Entropy of a sixteen-vertex model on the square lattice

Each edge of the infinite square lattice is empty (0) or carries a bond (1). A vertex has Boltzmann weight 1 with no bond, one bond, two bonds in line, two bonds at a right angle or four bonds; and is otherwise forbidden. Bound κ = lim Z^(1/N), where Z sums these weights on a rectangle of N vertices, with the outgoing edges free. The entropy per vertex is ln κ.

Bounds are rounded outwards (lower ones down, upper ones up). Gaps and percentages come from the printed numbers.

Let λₙ and μₙ be the growth factors of Z per row on an open strip and on a cylinder, with rows of n vertices. Building Z column by column instead uses a matrix S that is symmetric, because the weights are mirror symmetric. Rayleigh's principle for S, with half of a strip as trial vector, gives κ^(n−m) ≥ λₙ/λₘ for even m < n, and tr Sⁿ gives κⁿ ≤ μₙ for even n (Calkin–Wilf).

Each growth factor is the top eigenvalue of a transfer matrix T, in which a row stands for the n edges that lead to the next. Rows equivalent under spatial symmetry form one class. Entry (i, j) sums the weights of all rows of class j that can follow one of class i. Rows that are forbidden, or that nothing can follow, are left out.

With no vertices a row is one free edge, so λ₀ = 2.
Strip of 1, on 0, 1: T = [4 3; 3 2], so λ₁ = 3 + √10 ≈ 6.1623.
Strip of 2, on 00, 01, 11: T = [8 12 5; 6 9 3; 5 6 2] has the characteristic factor x³ − 19x² − 9x + 9, so λ₂ ≈ 19.439.
Cylinder of 2, joined both ways round, on 00, 01, 11: T = [4 6 3; 3 5 1; 3 2 2] has the characteristic factor x³ − 11x² + 9x + 13, so μ₂ ≈ 9.9660.
Strip of 3, on 000, 001, 010, 011, 101, 111: T = [16 24 12 20 9 8; 12 17 10 14 6 5; 12 20 8 12 8 5; 10 14 6 9 5 3; 9 12 8 10 4 3; 8 10 5 6 3 2] maps (15, 11, 11, 8, 8, 6) to (916, 667, 678, 500, 485, 369), so 485/8 ≤ λ₃ ≤ 500/8. Numerically, λ₃ ≈ 61.239.
Cylinder of 3, on 000, 001, 011, 111: T = [8 18 15 4; 6 14 10 3; 5 10 8 1; 4 9 3 2] maps (31, 23, 17, 13) to (969, 717, 534, 408), so 717/23 ≤ μ₃ ≤ 534/17. Numerically, μ₃ ≈ 31.264.
Strip of 4, on 0000, 0001, 0010, 0011, 0101, 0110, 0111, 1001, 1011, 1111: T = [32 48 48 40 36 20 32 18 30 13; 24 34 38 27 27 16 23 12 19 8; 24 38 36 28 28 12 20 15 22 8; 20 27 28 21 19 10 14 9 14 5; 18 27 28 19 21 10 14 10 14 5; 20 32 24 20 20 8 12 13 16 5; 16 23 20 14 14 6 9 8 10 3; 18 24 30 18 20 13 16 8 12 5; 15 19 22 14 14 8 10 6 9 3; 13 16 16 10 10 5 6 5 6 2], so λ₄ ≈ 192.94.
Cylinder of 4, on 0000, 0001, 0011, 0101, 0111, 1111: T = [16 48 40 18 32 7; 12 37 28 14 22 4; 10 28 21 10 14 3; 9 28 20 11 14 3; 8 22 14 7 11 1; 7 16 12 6 4 2] maps (22, 16, 12, 12, 9, 7) to (2153, 1586, 1187, 1165, 886, 676), so 676/7 ≤ μ₄ ≤ 1586/16. Numerically, μ₄ ≈ 98.524.

Each eigenvalue lies between a Rayleigh quotient and the largest ratio (Tv)ᵢ/vᵢ of a positive vector (Collatz–Wielandt), and what follows uses those enclosures unrounded, or the exact values. The table takes the best m, and gives the least gap so far in ln κ over the entropy, Δ ≈ 1.15 per vertex.
n | m | κ ≥ | κ ≤ | gap/Δ | time
1 | 0 | 3.0811 | – | – | <0.01 s
2 | 0 | 3.1176 | 3.1570 | 1.1% | <0.01 s
3 | 2 | 3.1503 | – | 0.18% | <0.01 s
4 | 2 | 3.15042 | 3.15055 | 0.0036% | <0.01 s
5 | 4 | 3.150532 | – | 0.00050% | <0.01 s
6 | 4 | 3.15053271 | 3.15053308 | 1.0×10⁻⁵% | <0.01 s
7 | 6 | 3.150533037 | – | 1.2×10⁻⁶% | <0.01 s
8 | 6 | 3.1505330384 | 3.1505330396 | 3.3×10⁻⁸% | <0.01 s

Parity matters here: λ₂/λ₁ = 3.1545 exceeds κ and μ₃^(1/3) = 3.15028 is below κ. In ln κ, the row n = 4 lies 0.0031% of Δ below the best lower bound and 0.00047% above the best upper one, whereas the naive λ₄^(1/4) = 3.727 lies 15% above the upper.

Altogether 1.14757165706 ≤ ln κ ≤ 1.14757165745. Averaging each vertex weight independently, like Pauling, gives κ ≈ 4 × 12/16 = 3.0000, whose logarithm lies 4.3% of Δ below the lower bound.